Ground-state bootstrap of a double well coupled to a harmonic mode

On the whole of ℝ², with ħ = 1, H = p_x² + 0.5p_y² + V and
  V = (x² − 3)² + (y − x²/2)².
Bound the ground energy E₀ on both sides.

Bounds, including derived ones, are rounded outwards (lower ones down, upper ones up). Widths and growth factors come from the printed numbers, and keep two significant digits.

Expanded, V = 1.25x⁴ − x²y − 6x² + y² + 9. The ground state is invariant under x → −x. The partial derivatives of V are
  V_x = 5x³ − 2xy − 12x
  V_y = −x² + 2y
Stationarity, ⟨[H, O]⟩ = 0, gives
  O = xp_x: ⟨p_x²⟩ = 2.5⟨x⁴⟩ − ⟨x²y⟩ − 6⟨x²⟩
  O = yp_y: ⟨p_y²⟩ = −⟨x²y⟩ + 2⟨y²⟩
  O = p_y: −⟨x²⟩ + 2⟨y⟩ = 0
So E₀ = ⟨ε⟩, with ε = 3.75x⁴ − 2.5x²y − 12x² + 2y² + 9.

Every state has ⟨O†O⟩ ≥ 0, and the ground state also has ⟨O†[H, O]⟩ ≥ 0, as O cannot lower its energy. For O = ∂_x + W, with a polynomial W, these are ⟨P⟩ ≥ 0 and ⟨N⟩ ≥ 0, where
  P = 0.5xV_x + W² − W_x, N = ½V_xx − 2WV_x + W_x² + 0.5W_y², and likewise in the other variables, with their own ⟨p²⟩ from above as the first term of P.

From below:
  O = ∂_x + 0.2x: P₁ = 2.5x⁴ − x²y − 5.96x² − 0.2
  O = ∂_y + 1.4y − 0.7x²: P₂ = 0.49x⁴ − 2.96x²y + 3.96y² − 1.4
  ε − P₁ − 0.5P₂ = 1.005x⁴ − 0.02x²y − 6.04x² + 0.02y² + 9.9
This equals 0.6 + vᵀGv, where the positive pivots of G's Gaussian elimination show that it is a sum of squares:
  v = (y, x², 1), G = [0.02, −0.01, 0; −0.01, 1.005, −3.02; 0, −3.02, 9.3], pivots ≈ 0.020, 1.0, 0.18
Hence E₀ ≥ 0.6.

From above:
  O = ∂_x + 0.9x: N₃ = −9x⁴ + 3.6x²y + 29.1x² − y − 5.19
  O = ∂_y + 1.4y: N₄ = 2.8x²y − 5.6y² + 1.98
  −ε − 0.42N₃ − 0.37N₄ − 0.22V_y = 0.03x⁴ − 0.048x²y − 0.002x² + 0.072y² − 0.02y − 7.5528
This equals −7.7 + vᵀGv:
  v = (y, x², 1), G = [0.072, −0.024, −0.01; −0.024, 0.03, −0.001; −0.01, −0.001, 0.1472], pivots ≈ 0.072, 0.022, 0.14
Hence E₀ ≤ 7.7.

Give weight 1 to x and weight 2 to y and each momentum. Both conditions, for all O up to a total weight, and stationarity, for products of two such O, form a semidefinite program in the moments. Its least and greatest ⟨H⟩ bound E₀, and its duals are checked exactly. The width between the bounds is relative to the zero-point energy, E₀ − min V ≈ 4.28.

constraints | free moments | lower | upper | width | seconds
⟨V⟩ with position moments only | 5 | 0 | none | — | 0.01
weight 2, without ⟨O†[H, O]⟩ ≥ 0 | 4 | 0.79 | none | — | 0.02
weight 2 (6 operators) | 4 | 0.79 | 7.47 | 1.6 | 0.04
weight 3 (10 operators) | 8 | 3.89 | 7.29 | 0.79 | 0.04
weight 4 (20 operators) | 13 | 4.268 | 4.307 | 0.0091 | 0.09
weight 5 (30 operators) | 22 | 4.2794 | 4.299 | 0.0046 | 0.2
weight 6 (50 operators) | 29 | 4.2810315 | 4.281114 | 1.9×10⁻⁵ | 0.7
weight 7 (70 operators) | 45 | 4.28103634 | 4.28103689 | 1.3×10⁻⁷ | 2

Trial states give E₀ ≤ 4.352 (Hartree product) and E₀ ≤ 4.28103691 (44 oscillator states a variable). The bootstrap's upper bound passes the first at weight 4.

With constraints left out at weight 5, each bound's distance from the opposite end of the best interval, [4.28103634, 4.28103689], grows by the factor in brackets:

restriction | lower | upper
momenta appear in no product | 3.27 (×620) | 7.34 (×170)
⟨O†O⟩ only without momenta | 4.2742 (×4.2) | 4.299 (×1.0)
⟨O†[H, O]⟩ ≥ 0 only to weight 4, stationarity kept | 4.268 (×8.0) | 4.307 (×1.4)
⟨O†O⟩ only to weight 4 | 4.2781 (×1.8) | 4.299 (×1.0)
no O of weight 5 acts on y | 4.2768 (×2.6) | 4.303 (×1.2)

The same constraints bound other means. The further columns are uncertified.

mean of | certified at weight 5 | a loose optimum at weight 2, without ⟨O†[H, O]⟩ ≥ 0 | Hartree product state
y | [1.299, 1.316] | 1.51 | 1.30
x² | [2.599, 2.631] | 3.014 | 2.61
y² | [2.090, 2.128] | 2.62 | 2.05
x²y² | [5.83, 5.98] | not fixed | 5.36
x⁴ | [8.30, 8.44] | 9.083 | 8.28
p_x² | [1.620, 1.693] | 0.083 | 1.65

The loose optimum has ⟨x⁴⟩/⟨x²⟩² = 1.00, as if |x| took a single value, while the true ratio is in [1.199, 1.250]. The covariance of x² and y² is in [0.23, 0.55], so they are correlated. The harmonic approximation min V + ½Σω, with min V ≈ 0 and ω ≈ 1.26, 7.77, gives 4.515, which is provably too high.